A conformal image of the disc, of degree 7 and with twofold symmetry

The region is the image of |z| < 1 under f = z + z³/6 + z⁵/10 + z⁷/28. Bound the lowest eigenvalue λ of the continuum −∇² with a hard wall.

Bounds are rounded outwards (lower ones down, upper ones up). Gaps and percentages come from the printed bounds.

Here f′ = 1 + z²/2 + z⁴/2 + z⁶/4. As (1 − z²)f′ = 1 − z²/2 − z⁶/4 − z⁸/4 has a positive real part, f is close-to-convex and so one-to-one (Kaplan). Pulled back to the disc, with z = r exp(iθ), the problem is −∇²ψ = λ|f′|²ψ. The area is π(1 + 1/12 + 1/20 + 1/112) ≤ 1.14227π, so with j = 2.4048255…, Faber–Krahn gives λ ≥ j²/1.14227 ≥ 5.062. The trial state 1 − r² gives λ ≤ 1/(1/6 + 1/240 + 1/840 + 1/8064) ≤ 5.809. The torsion function solves −∇²w₁ = |f′|² term by term:

source | term of w₁ | ∫source×w₁/π
1 | (1 − r²)/4 | 0.132571
r⁴/4 | (1 − r⁶)/144 | 0.005646
r⁸/4 | (1 − r¹⁰)/400 | 0.002285
r¹²/16 | (1 − r¹⁴)/3136 | 0.000308
r² × cos 2θ | (r² − r⁴)/12 × cos 2θ | 39/8960
r⁶/2 × cos 2θ | (r² − r⁸)/120 × cos 2θ | 0.000895
r¹⁰/4 × cos 2θ | (r² − r¹²)/560 × cos 2θ | 0.000244
r⁴ × cos 4θ | (r⁴ − r⁶)/20 × cos 4θ | 0.000945
r⁸/4 × cos 4θ | (r⁴ − r¹⁰)/336 × cos 4θ | 1/7840
r⁶/2 × cos 6θ | (r⁶ − r⁸)/56 × cos 6θ | 0.000080

The last column adds up to m₁ ≤ 0.14746. The disc with the same torsional rigidity πm₁ has a lower level (Kohler-Jobin), so λ ≥ j²/√(8m₁) ≥ 5.3245. Iterate −∇²wₙ₊₁ = |f′|²wₙ exactly, with mₙ = ∫|f′|²wₙ/π and m₀ = area/π. Then wₙ has the energy m₂ₙ₋₁/m₂ₙ, an upper bound, and the variance m₂ₙ₋₂/m₂ₙ − (m₂ₙ₋₁/m₂ₙ)². From below, Payne–Rayner's (∫ψ)² ≥ (4π/λ)∫ψ² gives λ²ⁿ⁺¹ ≥ 4/m₂ₙ, and Temple can use λ₂ ≥ 10.1, twice Faber–Krahn's bound (Krahn–Szegő).

n | m₂ₙ₋₁ | m₂ₙ | variance | Payne–Rayner | Temple | upper | Temple's gap/upper | time so far
1 | 0.1474550 | 0.02546319 | 11.325 | 5.3957 | 3.162 | 5.791 | 45% | 2 ms
2 | 0.004549834 | 0.0008183314 | 0.20 | 5.4679 | 5.515 | 5.560 | 0.81% | 10 ms
3 | 0.0001474085 | 2.656344×10⁻⁵ | 0.012 | 5.4913 | 5.5466 | 5.54931 | 0.049% | 50 ms

The best mixtures of the first two, three and four iterates put λ in [5.528, 5.552], [5.54824, 5.54852] and [5.548491, 5.548493]. Against the last upper bound, Faber–Krahn is 8.8% too low, and Kohler-Jobin 4.0%.